Delsarte–Yudin and Cohn–Woo three-point bounds for 21 particles on the sphere S² with the Riesz repulsion 1/√r

N = 21 classical particles lie on the unit sphere in ℝ³, and r is the chord between two. The energy E sums 1/√r over all 210 pairs, and E₀ is its minimum.

Bounds are rounded outwards (lower ones down, upper ones up). The percentages that pairs and triples leave or close come from the printed bounds, and shares of the slack are rounded so that they add up.

With t = x·y = 1 − r²/2, a pair has f(t) = 1/(2 − 2t)^(1/4). The zonal polynomials of S² are P₁ = t, P₂ = (3t² − 1)/2, P₃ = (5t³ − 3t)/2, P₄ = (35t⁴ − 30t² + 3)/8, P₅ = (63t⁵ − 70t³ + 15t)/8, P₆ = (231t⁶ − 315t⁴ + 105t² − 5)/16, P₇ = (429t⁷ − 693t⁵ + 315t³ − 35t)/16, … By the addition theorem, each structure factor S_k = 1 + (2/21) Σ_pairs P_k(t) is a sum of squares. For h = Σ c_k P_k,
E = 220.5 c₀ − 10.5 h(1) + Σ_pairs (f − h) + 10.5 Σ_(k≥1) c_k S_k,
so E₀ ≥ 220.5 c₀ − 10.5 h(1) if h ≤ f and c₁, c₂, … ≥ 0.

Where should h touch f? The uniform moments are ⟨t^j⟩ = 0, 1/3, 0, 1/5, 0, 1/7, 0, 1/9, … If S₁ to S_m vanished, a particle's 20 partners would have Σ t^j = 21⟨t^j⟩ − 1 = −1, 6, −1, 16/5, −1, 2, −1, 4/3, … up to j = m. Rule m, the Gauss or Radau quadrature for these sums, puts w partners at each root t of a polynomial. As f's derivatives are nonnegative, its Hermite interpolant there is an h ≤ f. Each has c_k ≥ 0, and proves E₀ ≥ 10.5 Σ w f. The last column is the rule's own 1 + Σ w P_(m+1)(t), which no real configuration can make negative. All entries are calculated from the unrounded t and w.
m | polynomial | t (w) | f(t) | lower bound | S_(m+1)
1 | 20t + 1 | −1/20 (20) | 0.8307 | 174.4 | −8.9
2 | (t + 1)(19t − 5) | −1 (4.96), 5/19 (15.04) | 0.7071, 0.9076 | 180.15 | −9.2
3 | 17t² + 2t − 5 | −0.604 (9.84), 0.487 (10.16) | 0.7472, 0.9935 | 183.18 | −5.8
4 | (t + 1)(25t² − 6t − 5) | −1 (2.15), −0.343 (9.99), 0.583 (7.86) | 0.7071, 0.7811, 1.046 | 184.249 | −5.3
5 | 20t³ + 5t² − 10t − 1 | −0.798 (5.23), −0.097 (8.55), 0.645 (6.21) | 0.7262, 0.8216, 1.090 | 184.770 | −2.9
6 | (t + 1)(105t³ − 5t² − 45t + 1) | −1 (1.09), −0.642 (5.88), 0.022 (7.48), 0.668 (5.55) | 0.7071, 0.7428, 0.8456, 1.108 | 184.9106 | −0.82
7 | 175t⁴ + 140t³ − 90t² − 60t + 3 | −0.938 (1.9), −0.580 (5.53), 0.047 (7.13), 0.671 (5.45) | 0.7127, 0.7500, 0.8511, 1.110 | 184.9249 | 4.9
At m = 8, the rule has a root outside (−1, 1). Rule 7 has S₉ = 4.2, S₁₀ = −3.0, S₁₁ = 0.75, S₁₂ = 0.45, S₁₃ = 0.55. Imposing S_k ≥ 0 up to k = 24 gives 184.9316.

For an explicit h of degree 7, round the nodes to −0.95, −0.95, −0.6, −0.6, 0.05, 0.05, 0.65, 0.65 (doubled where h is tangent). Calculated unrounded and shown to 6 decimals, f's divided differences are
order 0: 0.711597, 0.711597, 0.747674, 0.747674, 0.851749, 0.851749, 1.093265, 1.093265
order 1: 0.09123, 0.103079, 0.116824, 0.160115, 0.224144, 0.402527, 0.780904
order 2: 0.033855, 0.03927, 0.066601, 0.098507, 0.297304, 0.630628
order 3: 0.015473, 0.02733, 0.049087, 0.159037, 0.555539
order 4: 0.011857, 0.021756, 0.08796, 0.317202
order 5: 0.009899, 0.041378, 0.183393
order 6: 0.019674, 0.08876
order 7: 0.043179
h = 0.711597 + 0.09123(t + 0.95) + 0.033855(t + 0.95)² + 0.015473(t + 0.95)²(t + 0.6) + 0.011857(t + 0.95)²(t + 0.6)² + 0.009899(t + 0.95)²(t + 0.6)²(t − 0.05) + 0.019674(t + 0.95)²(t + 0.6)²(t − 0.05)² + 0.043179(t + 0.95)²(t + 0.6)²(t − 0.05)²(t − 0.65)
= 0.840883 + 0.210722t + 0.12775t² + 0.080625t³ + 0.076236t⁴ + 0.124405t⁵ + 0.121144t⁶ + 0.043179t⁷
= 0.91602 + 0.326807 P₁ + 0.186418 P₂ + 0.105859 P₃ + 0.055184 P₄ + 0.024655 P₅ + 0.008391 P₆ + 0.00161 P₇.
Here f − h = (t + 0.95)²(t + 0.6)²(t − 0.05)²(t − 0.65)² f⁽⁸⁾(ξ)/40320 ≥ 0, h(1) = 1.624944 and E₀ ≥ 184.920.

Could real particles follow rule 7? Call its shells A, B, C, D. The polynomials ℓ_a = Σ ℓ_ak P_k that are 1 on shell a and 0 on the others are 0.0488 − 0.3794 P₁ + 0.1621 P₂ − 0.7063 P₃, 0.3664 − 0.149 P₁ + 0.5222 P₂ + 1.4257 P₃, 0.2149 − 0.3255 P₁ − 1.4649 P₂ − 1.0378 P₃, 0.37 + 0.8539 P₁ + 0.7806 P₂ + 0.3184 P₃. Sums of their products would be uniform averages, so a pair in shell c, at t, would carry 21 Σ ℓ_ak ℓ_bk P_k(t)/n_k − ℓ_a(1)δ_bc − ℓ_b(1)δ_ac triangles with the other sides a and b, where n_k = 1, 3, 5, 7 counts harmonics. The table uses the unrounded t and ℓ, and takes each triangle on one of its sides.
ab on c | Gram determinant | count
AA on A | −3.287 | −0.035
AB on A | −2.116 | 0.109
AC on A | −0.678 | −0.235
AD on A | −0.029 | 1.06
BB on A | −1.184 | −0.383
BC on A | −0.167 | 1.611
BD on A | 0.064 | 4.192
CC on A | 0.112 | 5.54
CD on A | −0.391 | 0.21
DD on A | −1.625 | −0.016
BB on B | −0.401 | 0.733
BC on B | 0.356 | 2.358
BD on B | 0.328 | 1.569
CC on B | 0.656 | 1.819
CD on B | 0.174 | 2.396
DD on B | −0.76 | 0.041
CC on C | 0.994 | 1.528
CD on C | 0.548 | 1.71
DD on C | 0.139 | 1.821
DD on D | 0.253 | 2.027
The count is negative for AA on A, AC on A, BB on A and DD on A. The count is positive, although a negative determinant forbids the triangle, for AB on A, AD on A, BC on A, CD on A, BB on B and DD on B.

For three distinct particles x, y, z let u = x·y, v = x·z, p = y·z − uv and q = (1 − u²)(1 − v²). The zonal polynomials of the azimuths about x become Q₀ = 1, Q₁ = p, Q₂ = 2p² − q, Q₃ = 4p³ − 3pq, Q₄ = 8p⁴ − 8p²q + q², Q₅ = 16p⁵ − 20p³q + 5pq², … Averaged over triples, M_k[i, j] = 19⟨u^i v^j Q_k⟩ + ⟨u^(i+j) (1 − u²)^k⟩ is positive semidefinite, by the same addition theorem, and the Gram determinant requires q ≥ p². A semidefinite program adds this up to total degree D, and interval arithmetic verifies its bound.
D | moments | nearest shells t (w) with w > 0.06, uncertified | lower bound | seconds
14 | 146 | …, −0.22 (0.3), −0.06 (3.9), 0.14 (3.4), 0.66 (2.5), 0.69 (2.9) | 184.9351 | 3.6
16 | 203 | …, −0.08 (3.6), 0.13 (3.8), 0.49 (0.3), 0.66 (3.5), 0.7 (1.7) | 184.9488 | 8.3

The best of 1000 numerical descents has, numerically, the point group C2v, 9 kinds of site and the Delaunay coordinations 4 (×1), 5 (×10), 6 (×10), with t from −0.998 to 0.715. Its verified energy gives 184.9488 ≤ E₀ ≤ 184.9791. Random positions average 197.99, so the correlation energy (the amount that the upper bound saves) is 13.01. Pairs alone leave 0.37% of the correlation energy. Triples close 7.4% of that at D = 14 and 36.2% at D = 16, leaving 0.23%.

At D = 16 the gain over pairs (uncertified) falls to 23% without M₁, 56% without M₂, 56% without M₃, 81% without M₄ and 80% without M₅. It stays above 95% without any one of q ≥ p² and M₀. These tests don't cover the other constraints. S₁ to S₁₀ are 0, 0, 0.00011, 0.00031, 0.00026, 0.016, 0.28, 5.2, 1.4, 0.25 in the relaxed optimum (where 0 means under 10⁻⁴) and 9.8×10⁻⁹, 3.3×10⁻⁶, 0.00011, 0.011, 0.016, 0.0071, 0.59, 4.9, 0.73, 0.86 in the trial. On the trial, the certificate's slack comes from penalized triangles (66%), M₄ (12%) and smaller terms (22%). No pair's slack can exceed the gap, so interval bounds on it show that a ground state has every r ≥ 0.38.